Frustrated array of π junctions at offset charge 1/2 on the stacked triangular lattice: moment bootstrap

On the infinite stacked triangular lattice (triangular layers directly above one another), each site has a phase θ and an integer charge n = −i∂/∂θ. A site has 6 in-plane bonds and 2 interlayer bonds. With ν = n − 1/2 and θ_ij = θ_i − θ_j,
H = ½ Σ ν_i² + 0.1 Σ_in-plane cos θ_ij + 0.01 Σ_interlayer cos θ_ij.
Bound the ground-state energy per site, e.

Bounds and proved ranges are rounded outwards (lower ends down, upper ends up). Gaps come from the rounded bounds.

A first lower bound is an uncertainty relation. Let C + iS = −0.1 Σ_in-plane exp i(θ − θ_j) − 0.01 Σ_interlayer exp i(θ − θ_j) around a site, so that C² + S² ≤ 0.3844. For A = ν − i(2/3)S, A†A ≥ 0 reads ν² ≥ (2/3)C − (4/9)S². A site's energy is at least ½ν² − ½C ≥ (2/9)C² − (1/6)C − 961/11250, so e ≥ −0.117. Using instead ν² ≥ 1/4 and C ≤ 0.62 gives −0.185.

Trial states give the upper bounds 0.0799 from a mean-field product with ⟨n⟩ = 0.50 and |⟨exp iθ⟩| = 0.58; 0.0783 from a product of clusters of 3 sites.

The bootstrap works with the moments of a large periodic lattice's ground state, which stays a ground state when averaged over the space group, complex conjugation, the global phase and (θ, ν) → (−θ, −ν). Let 1 be a neighbour of site 0 across an in-plane bond and 2 be a neighbour across an interlayer bond, with a prime for another such neighbour, and average over the choices. Products are Weyl-ordered. Then
e = ½⟨ν²⟩ + 0.3⟨cos(θ₀ − θ₁)⟩ + 0.01⟨cos(θ₀ − θ₂)⟩.
Minimizing this under constraints that the ground state obeys gives a lower bound. For any operators O, the matrix ⟨O†O′⟩ is positive (positivity), and ⟨[H, O]⟩ = 0 (stationarity). As no O can lower the energy, the matrix G(O, O′) = ½⟨O†[H, O′] + O′†[H, O]⟩ is positive too (stability). For example,
⟨[H, ν₀ exp i(θ₀ − θ₁)]⟩ = 0.05 + ¼⟨cos(θ₁ − θ₁′)⟩ + 0.01⟨cos(θ₁ − θ₂)⟩ − ⟨ν₀ν₁ cos(θ₀ − θ₁)⟩ + ⟨ν₀² cos(θ₀ − θ₁)⟩ − 0.05⟨cos(2θ₀ − 2θ₁)⟩ − ¼⟨cos(2θ₀ − θ₁ − θ₁′)⟩ − 0.01⟨cos(2θ₀ − θ₁ − θ₂)⟩ = 0
⟨[H, ν₀ exp i(θ₀ − θ₂)]⟩ = 0.005 + 0.3⟨cos(θ₁ − θ₂)⟩ + 0.005⟨cos(θ₂ − θ₂′)⟩ − ⟨ν₀ν₂ cos(θ₀ − θ₂)⟩ + ⟨ν₀² cos(θ₀ − θ₂)⟩ − 0.005⟨cos(2θ₀ − 2θ₂)⟩ − 0.3⟨cos(2θ₀ − θ₁ − θ₂)⟩ − 0.005⟨cos(2θ₀ − θ₂ − θ₂′)⟩ = 0
G(ν, ν) = −0.3⟨cos(θ₀ − θ₁)⟩ − 0.01⟨cos(θ₀ − θ₂)⟩
G(exp(iθ), exp(iθ)) = 1/2
G(ν exp(iθ), ν exp(iθ)) = 1/8 + (3/2)⟨ν²⟩ − 0.3⟨cos(θ₀ − θ₁)⟩ − 0.01⟨cos(θ₀ − θ₂)⟩
G(exp(iθ), ν exp(iθ)) = 1/4 + ⟨ν²⟩

The first rung is positivity for the operators 1, ν₀, and ν_j and exp ±iθ_0j for the 8 neighbours j of site 0. Later rungs add stationarity and stability, which grow with the moments in use, and these groups of operators (not counting any that the first rung has):
phases (9 operators): exp iθ within one step
doubles (16 operators): exp 2iθ_ij on bonds at site 0
kicks (50 operators): exp iθ_i times 1, ν_i, ν_j or exp iθ_ij on the same bonds
currents (32 operators): ν_i exp ±iθ_ij there
integers: ⟨O†N(N − 1)O′⟩ is positive for phase factors O, as N = n₀ or n₀ + n_j is a whole number
Each dual certificate is checked in interval arithmetic. Its residual is controlled by a priori bounds from ⟨ν²⟩ ≤ 0.88, which holds because e is at most the energy of n = 0.

Each row keeps the earlier constraints. Where there was a choice, the first column shows the gap that each candidate would leave, and the best was taken. Gaps to 0.0783 are relative to the best trial state's gain over the state n = 0, which is 1/8 − 0.0783 = 0.0467.
gap if added | added | moments | largest matrix | e ≥ | gap | seconds (other candidates excluded)
– | first rung | 20 | 26 | −0.0461 | 266% | 0.02
phases 266%, doubles 264%, kicks 210%, currents 210%, integers 150%, stationarity 266%, stability 266% | integers | 136 | 26 | 0.0084 | 150% | 0.06
phases 150%, doubles 148%, kicks 79%, currents 90%, stationarity 150%, stability 150% | kicks | 162 | 50 | 0.0413 | 79% | 0.2
phases 79%, doubles 79%, currents 74%, stationarity 75%, stability 78% | currents | 167 | 58 | 0.0438 | 74% | 0.2
phases 74%, doubles 74%, stationarity 72%, stability 68% | stability | 380 | 58 | 0.0464 | 68% | 1
phases 68%, doubles 68%, stationarity 63% | stationarity | 380 | 58 | 0.0489 | 63% | 1
phases 63%, doubles 63% | doubles | 480 | 74 | 0.0490 | 63% | 2
– | phases | 480 | 74 | 0.0490 | 63% | 2
The last rung has 54 stationarity equations. Its gap is 205% without integers, 72% without stability, 70% without currents, 68% without stationarity, 66% without kicks and still 63% without doubles or without phases.

Some optimal moments of the first and last rungs follow. They are uncertified, and quantities at an optimum use their unrounded values. Extremizing a moment on the last rung, with the energy held below the best trial state's, proves a range for it. A dash marks a first-rung moment that isn't in e.
moment | first rung | last rung | proved range
⟨ν²⟩ | 0.055 | 0.260 | 0.251 to 0.334
⟨cos(θ₀ − θ₁)⟩ | −0.23 | −0.26 | −0.29 to −0.14
⟨cos(θ₀ − θ₂)⟩ | −0.31 | −0.32 | −0.51 to 0.49
⟨ν₀ν₁⟩ | – | −0.04 | −0.13 to 0.18
⟨cos(2θ₀ − 2θ₁)⟩ | – | −0.001 | −0.09 to 0.11
At the last optimum, G(exp(iθ), ν exp(iθ))² ≤ G(exp(iθ), exp(iθ)) G(ν exp(iθ), ν exp(iθ)) reads 0.510² ≤ 0.500 × 0.597. In all, 0.0490 ≤ e ≤ 0.0783.

With integers, kicks, currents, stability and stationarity added, at other Josephson couplings:
factor | e ≥ | trial state's e | ⟨ν²⟩
1/4 | 0.1075 | 0.1147 | 0.250 to 0.267
1/2 | 0.088 | 0.104 | 0.250 to 0.288
2 | −0.041 | 0.019 | 0.25 to 0.44
4 | −0.24 | −0.13 | 0.26 to 0.59